A donor in an oblate valley and a magnetic field

The masses along x, y and z are 1, 1 and 0.5. In effective atomic units H = ½(p_x + A_x)² + ½(p_y + A_y)² + p_z² − 1/r, with A = 0.025(−y, x, 0) for a field B = 0.05. Enclose E, the lowest level with L_z = m = 0 and odd parity under z → −z, in the 3D continuum.

Bounds are rounded outwards (lower ones down, upper ones up). Gaps and percentages come from the printed numbers.

Without the attraction the spectrum starts at E₀ = 0.025, the lowest Landau level.

Lowering every inverse mass to 1 and dropping the harmonic term leaves a Coulomb level with n = 2, so E ≥ −1/(2·1·2²) ≥ −0.1250. The kinetic energy contains ½(p_x² + p_y² + p_z²) and ½p_z². Each can take part of the charge, as a Coulomb problem in 3 and 1 dimensions with n ≥ 2 and 1. Shares in the ratio 4 : 1 give E ≥ −1/10 ≥ −0.1000. From above, the trial function r e^(−λr) with nℓ = 2p has ⟨H⟩ = 0.8λ² − 0.5λ + 0.0009375/λ², and λ = 0.34 gives E ≤ −0.0694.

To prove E ≥ ε, show that H − ε has no negative eigenvalue. For a share t of the kinetic energy, write H − ε = [t(p² + λ²)/2 − 1/r] + W. The bracket is diagonal in the Sturmians, which are Coulomb functions with the common exponent λ and ⟨1/r⟩ = 1. Its entries are tλn − 1, with n = radial nodes + ℓ + 1, so only the first few are negative. W is a sum of squares ‖Xψ‖². Projecting each Xψ on a few Sturmians can only lower it, and leaves a finite matrix (Bazley–Fox).

Take t = 1, λ = 0.4 and ε = −0.0801, so that W = 0.0003125(x² + y²) + 0.5p_z² + 0.0001. Drop the last term, which is positive. Let c₁ to c₈ be ψ's coefficients on (nℓ) = 2p, 3p, 4p, 4f, 5p, 5f, 6p, 6f. The bracket is nonnegative on all others, and on these it gives
  −0.2c₁² + 0.2c₂² + 0.6c₃² + 0.6c₄² + c₅² + c₆² + 1.4c₇² + 1.4c₈².
Projected on n ≤ 4, the term in x² + y² adds
  0.02930(c₁ − (3/2)c₂ + (3√10/10)c₃ − (2√10/5)c₄ − (√5/10)c₅ + (√5/5)c₆)²
  + 0.05127(c₂ − (3√10/5)c₃ + (8√10/35)c₄ + (3√5/5)c₅ − (22√5/35)c₆ − (2√35/35)c₇ + (6√10/35)c₈)².
The term in p_z² adds
  0.2349(c₁ + (33/74)c₂ − (8√10/185)c₃ − 0.6154c₄ − (6√5/185)c₅ − (18√5/185)c₆)²
  + 0.2676(c₂ + (7√10/55)c₃ + (2√10/165)c₄ − (4√5/55)c₅ − (12√5/55)c₆)²
  + 0.2291(c₃ + (2/21)c₄ + (√2/2)c₅ + (4√2/21)c₆)²
  + 0.1143(c₄ + (√2/4)c₆)²
  + 0.1000(c₅)²
  + 0.1000(c₆)².
The sum has the diagonal 0.0642, 0.632, 1.09, 0.879, 1.32, 1.31, 1.41, 1.42. Eliminating c₈ down to c₁ gives the pivots 1.42, 1.41, 1.31, 1.31, 0.874, 1.06, 0.583, 0.019. With no negative pivots, E ≥ −0.0801.

Now every square is projected on n ≤ N + 1 and ℓ ≤ max ℓ + 1. The upper bound is Rayleigh–Ritz's on n ≤ N, with its own λ, and both are checked in interval arithmetic.
N | max ℓ | functions | λ | t | lower | upper | gap/binding | seconds, given λ
2 | 1 | 1 | 0.4 | 0.97 | −0.0774 | −0.0693 | 0.081 | 0.04
3 | 2 | 2 | 0.4 | 0.97 | −0.0770 | −0.0696 | 0.074 | 0.03
4 | 3 | 4 | 0.5 | 0.66 | −0.07527 | −0.07464 | 0.0063 | 0.03
6 | 5 | 9 | 0.6 | 0.48 | −0.075050 | −0.074982 | 6.8e-4 | 0.04
8 | 7 | 16 | 0.6 | 0.48 | −0.0750208 | −0.0750112 | 9.6e-5 | 0.04
11 | 10 | 30 | 0.8 | 0.28 | −0.0750158 | −0.07501415 | 1.6e-5 | 0.04
15 | 14 | 56 | 0.8 | 0.28 | −0.07501457 | −0.075014414 | 1.6e-6 | 0.04
21 | 18 | 108 | 1 | 0.19 | −0.075014455 | −0.075014443 | 1.2e-7 | 0.05
The binding energy obeys 0.100014443 ≤ E₀ − E ≤ 0.100014455, and relative gaps use its lower end. The earlier lower bounds fall short of the best upper one by 50% (heaviest mass), 25% (split charge) and 5.1% (the worked projection).

At N = 11 and ε = −0.0750158, W = 0.36|p_x − ip_y − 0.025i(x − iy)|² + 0.0000875(x² + y²) + 0.86p_z² + 0.0034158. Without the term in |p_x − ip_y − 0.025i(x − iy)|², the bound is −0.099; without x² + y², the bound is −0.0766; without p_z², the bound is −0.25.

Keeping only the lowest angular momenta, at N = 11 and the same λ, with t searched afresh:
max ℓ | its weight in ψ at N = 21 (uncertified) | lower | upper
1 | 0.9532 | −0.0782 | −0.0696
3 | 0.0449 | −0.07513 | −0.07470
5 | 0.0018 | −0.0750209 | −0.074996
7 | 8.1e-5 | −0.0750159 | −0.0750132

The best Ritz function's moments (uncertified), with the first trial's in brackets, are ⟨1/r⟩ ≈ 0.171 (0.170), ⟨x² + y²⟩ ≈ 16.6 (26.0), ⟨z²⟩ ≈ 46.8 (38.9), ⟨p_x² + p_y²⟩ ≈ 0.0667 (0.0462) and ⟨p_z²⟩ ≈ 0.0572 (0.0694).

Other levels, bounded the same way:
sector | level | lower | upper | level − E ≥ | ≤
m = 0, even in z | 1 | −0.39005 | −0.39003 | −0.31504 | −0.31501
m = −1, even in z | 1 | −0.12403 | −0.12402 | −0.04902 | −0.04900
m = −1, odd in z | 1 | −0.04393 | −0.04392 | 0.03108 | 0.03110

Varying B:
B | E₀ | binding at least | at most
0.015 | 0.0075 | 0.08772 | 0.08773
0.035 | 0.0175 | 0.09529 | 0.09530
0.05 | 0.025 | 0.10001 | 0.10002
0.07 | 0.035 | 0.10536 | 0.10538